The low levels of He₂H₆⁹⁺ as a hexagonal bipyramid

Nuclei 1–6 (charge 1) are at height z = 0, 1 from the z axis, at azimuths 0°, 60°, …, 300°; nucleus 7 (charge 2) is at (0,0,0.8); nucleus 8 (charge 2) is at (0,0,−0.8). They are held fixed. An electron in ℝ³, at distances r₁, …, r₈ from them, has H = −½Δ − 1/r₁ − … − 1/r₆ − 2/r₇ − 2/r₈ in atomic units. Which levels lie below −4.205, and in what order?

Bounds are rounded outwards (lower ones down, upper ones up). Gaps come from the printed bounds.

The point group D₆h makes the sites within {1–6} and {7,8} equivalent. Its 12 symmetry sectors are named here by a function that belongs to each, about the centroid, (s) being the invariant one and φ the azimuth; (x,y), (xy), (xz) and (xyz) are 2-fold. The second level of (s) is called 2(s). One s orbital on each of the 8 sites spans 2×(s), (x,y), (z), (xy) and (cos 3φ), and the 24 p orbitals span 2×(s), 3×(x,y), 2×(z), 2×(xy), 2×(xz), (xyz), (cos 3φ), (sin 3φ), (z cos 3φ) and (sin 6φ).

The table gives the distances Rᵢⱼ and, from their unrounded values, the potential of the other charges Zⱼ and ⟨H⟩ (rounded up) in each nucleus's own 1s orbital.
site | to 1 | to 2 | to 3 | to 4 | to 5 | to 6 | to 7 | to 8 | Σ Zⱼ/Rᵢⱼ | 1s energy
1 | 0 | 1 | 1.73 | 2 | 1.73 | 1 | 1.28 | 1.28 | 6.78 | −6.06
7 | 1.28 | 1.28 | 1.28 | 1.28 | 1.28 | 1.28 | 0 | 1.6 | 5.94 | −7.82

By Birman–Schwinger, the levels below −(2.9)²/2 are as many as the eigenvalues above 2.9 of Σ ZᵢPᵢₙ/n, where Zᵢ is site i's charge and Pᵢₙ projects on its shell n of Sturmians (hydrogen orbitals with exponent 2.9) in the inner product of −½Δ + 4.205. Past shell N, replacing 1/n by 0 can only lower that count, and by 1/(N+1) only raise it. The larger count is finite once 10/(N+1) < 2.9, from N = 3 on. Interval arithmetic gives these numbers of levels in each sector, and of states in all:
N | (s) | (x,y) | (z) | (xy) | (xz) | others | states | time
2 | ≥1 | ≥0 | ≥0 | ≥0 | ≥0 | ≥0 | ≥1 | 20 ms
3 | 1–4 | 1–3 | 1–3 | 0–1 | 0–1 | 0–1 | 4–18 | 90 ms
4 | 1–3 | 1 | 1–2 | 0–1 | 0–1 | 0 | 4–11 | 90 ms
6 | 3 | 1 | 1 | 1 | 1 | 0 | 10 | 0.1 s
So exactly 10 states, not counting spin, lie below −4.205.

Moving the exponent from 2.9 until a count changes encloses each level E.
level | N=4 (0.2 s) | N=8 (0.3 s) | N=16 (4.1 s) | functions | last gap/(−E)
1(s) | [−8.99, −8.61] | [−8.883, −8.844] | [−8.8707, −8.8653] | 645 | 0.06%
2(s) | [−5.98, −4.13] | [−5.53, −5.41] | [−5.485, −5.466] | 645 | 0.3%
3(s) | [−4.80, −3.94] | [−4.7267, −4.7169] | [−4.72449, −4.72386] | 645 | 0.01%
1(x,y) | [−6.70, −6.08] | [−6.624, −6.604] | [−6.6173, −6.6148] | 1068 | 0.04%
1(z) | [−7.67, −6.57] | [−7.369, −7.270] | [−7.336, −7.320] | 573 | 0.2%
1(xy) | [−4.96, −3.67] | [−4.783, −4.751] | [−4.7736, −4.7701] | 1059 | 0.07%
1(xz) | [−4.52, −3.47] | [−4.4220, −4.4129] | [−4.41984, −4.41916] | 932 | 0.02%
Of 18 pairs of levels in different sectors, these columns order 12, 18 and 18. N = 16 proves 1(s) < 1(z) < 1(x,y) < 2(s) < 1(xy) < 3(s) < 1(xz).

The first excitation, to 1(z), costs between 1.52 and 1.56.

With all lengths times 2, N = 16 gives 1(s) in [−5.161, −5.129], 1(z) in [−4.991, −4.944], 1(x,y) in [−4.0771, −4.0734], 2(s) in [−4.179, −4.148], 1(xy) in [−3.446, −3.439], 3(s) in [−3.3010, −3.2961] and 1(xz) in [−3.1735, −3.1723]. So on the way 1(x,y) crosses 2(s).